Deep tunnelling of CD₃ in methyloxirane

The CD₃ group of methyloxirane (SMILES CC1CO1) turns about its C–C bond. In cm⁻¹, on 2π-periodic functions,

H = −3.21 d²/dφ² + V, V = 929(1 − cos 3φ)/2 − 13(1 − cos 6φ)/2.

V was fitted to MP2/def2-TZVP energies along a relaxed scan, and F = 3.21 comes from the reduced moment of inertia; the rounded numbers define H.

The ground state, of energy E₀, has period 2π/3. The lowest level whose state gains a phase exp(2πi/3) over that angle lies higher by δ. Bound δ without subtracting two energies. All claims are about this model, not about experiment.

Bounds on E₀, δ and the integrals M and R are rounded outwards (lower ones down, upper ones up), but the tabulated q± and ψ± to the nearest. Ratios, percentages and bounds on δ come from the printed numbers.

Put θ = 3φ, let ψ be the ground state, and write M = ∫ψ² dθ and R = ∫ψ⁻² dθ over one period. Write the other state as fψ, with f(θ + 2π) = exp(2πi/3)f(θ). Then δ = min 28.89∫ψ²|f′|²/∫ψ²|f|². Over any period f changes by √3|f|, so by Cauchy–Schwarz 3|f|² ≤ R∫ψ²|f′|², and δ ≥ 86.67/(MR). Since 4·13 < 929, V rises all the way from θ = 0 to π, and ψ falls. Now try f = 1 + (exp(2πi/3) − 1)t, with t(θ) = R⁻¹∫₀^θ ψ⁻². It has |f|² = 1 − 3t(1 − t), and ψ²t ≤ θ/R up to π, so ∫ψ²|f|² ≥ M − 3π²/R and δ ≤ 86.67/(MR − 3π²).

A rough E₀ is enough. With c = cos θ, exp(2.63c) has local energy 251.6708 − 388.5193c + 212.8292c² ≥ 74.3, which is Barta's lower bound. The state cos^10(θ/2) has ⟨c⟩ = 10/11 and energy 28.89·10²/76 + 929/22 − 13·21/(11·12) ≈ 38.01 + 42.23 − 2.07. So 74.3 ≤ E₀ ≤ 78.2.

Start at the barrier top with ψ = 1, ψ′ = 0, and follow ψ″ = qψ, q = (V − E₀)/28.89, into the well. By Sturm's comparison a larger q makes ψ larger. On 6 steps of 30°, use q₊ = (max V − 74.3)/28.89 or q₋ = (min V − 78.2)/28.89, with values of ψ± at each step's end:

θ | V | q₋ | q₊ | ψ₋ | ψ₊
180° to 150° | 929.0 to 863.5 | 27.18 | 29.58 | 7.70 | 8.66
150° to 120° | 863.5 to 687.0 | 21.07 | 27.32 | 90.5 | 136
120° to 90° | 687.0 to 451.5 | 12.92 | 21.21 | 675 | 1620
90° to 60° | 451.5 to 222.5 | 4.995 | 13.06 | 2780 | 12200
60° to 30° | 222.5 to 59.0 | −0.6652 | 5.130 | 5840 | 50700
30° to 0° | 59.0 to 0.0 | −2.707 | −0.5302 | held | 108000

The first entries are cosh(5.214π/6) and cosh(5.439π/6). ψ₋ is held constant from the step on which it would turn down, since the true ψ keeps rising. Integrating exactly, M ≤ 2∫ψ₊² ≤ 8.09×10⁹ and R ≤ 2∫ψ₋⁻² ≤ 0.384, which already proves δ ≥ 2.78×10⁻⁸ cm⁻¹. The table refines the steps, and its starred rows use 78.041 ≤ E₀ ≤ 78.042, from 13 plane waves and a Schur complement.

steps | M | R | δ | upper/lower | time
6 | [5.96×10⁷, 8.09×10⁹] | [0.367, 0.384] | [2.78×10⁻⁸, 3.97×10⁻⁶] | 140 | 2 ms
20 | [3.85×10⁸, 1.78×10⁹] | [0.3681, 0.3709] | [1.31×10⁻⁷, 6.12×10⁻⁷] | 4.7 | 3 ms
100 | [6.89×10⁸, 1.03×10⁹] | [0.3684, 0.3697] | [2.27×10⁻⁷, 3.42×10⁻⁷] | 1.51 | 8 ms
500 | [7.73×10⁸, 9.12×10⁸] | [0.36857, 0.36950] | [2.57×10⁻⁷, 3.05×10⁻⁷] | 1.19 | 40 ms
2500 | [7.90×10⁸, 8.92×10⁸] | [0.36860, 0.36947] | [2.62×10⁻⁷, 2.98×10⁻⁷] | 1.14 | 200 ms
2500* | [7.944×10⁸, 8.036×10⁸] | [0.369420, 0.369434] | [2.919×10⁻⁷, 2.954×10⁻⁷] | 1.012 | 200 ms
20000* | [7.983×10⁸, 7.996×10⁸] | [0.3694258, 0.3694277] | [2.9340×10⁻⁷, 2.9389×10⁻⁷] | 1.0017 | 1.4 s

At 2500 steps the rough E₀ accounts for 91% of ln(upper/lower). In the end E₀ is known to 0.001 cm⁻¹ and δ to 4.9×10⁻¹⁰, or 0.17% of itself; subtraction would need both levels to 12 digits (uncertified, it gives 2.9365×10⁻⁷). Half a tunnelling period of the CD₃ group in methyloxirane is about 5.7×10⁻⁵ s. Mathieu's deep-well formula 173.34·√(2/π)·s^(3/4)·exp(−4√s), with s = 929/28.89 ≈ 32.1565 and the term −13(1 − cos 6φ)/2 ignored, gives 2.63×10⁻⁷, or 0.896 times the lower bound.

Gaps and ratios use the printed bounds unless stated. Intermediate decimals and uncertified values are each rounded from full precision. The final bounds are the row with 20000 steps, and the worked staircase is the first row.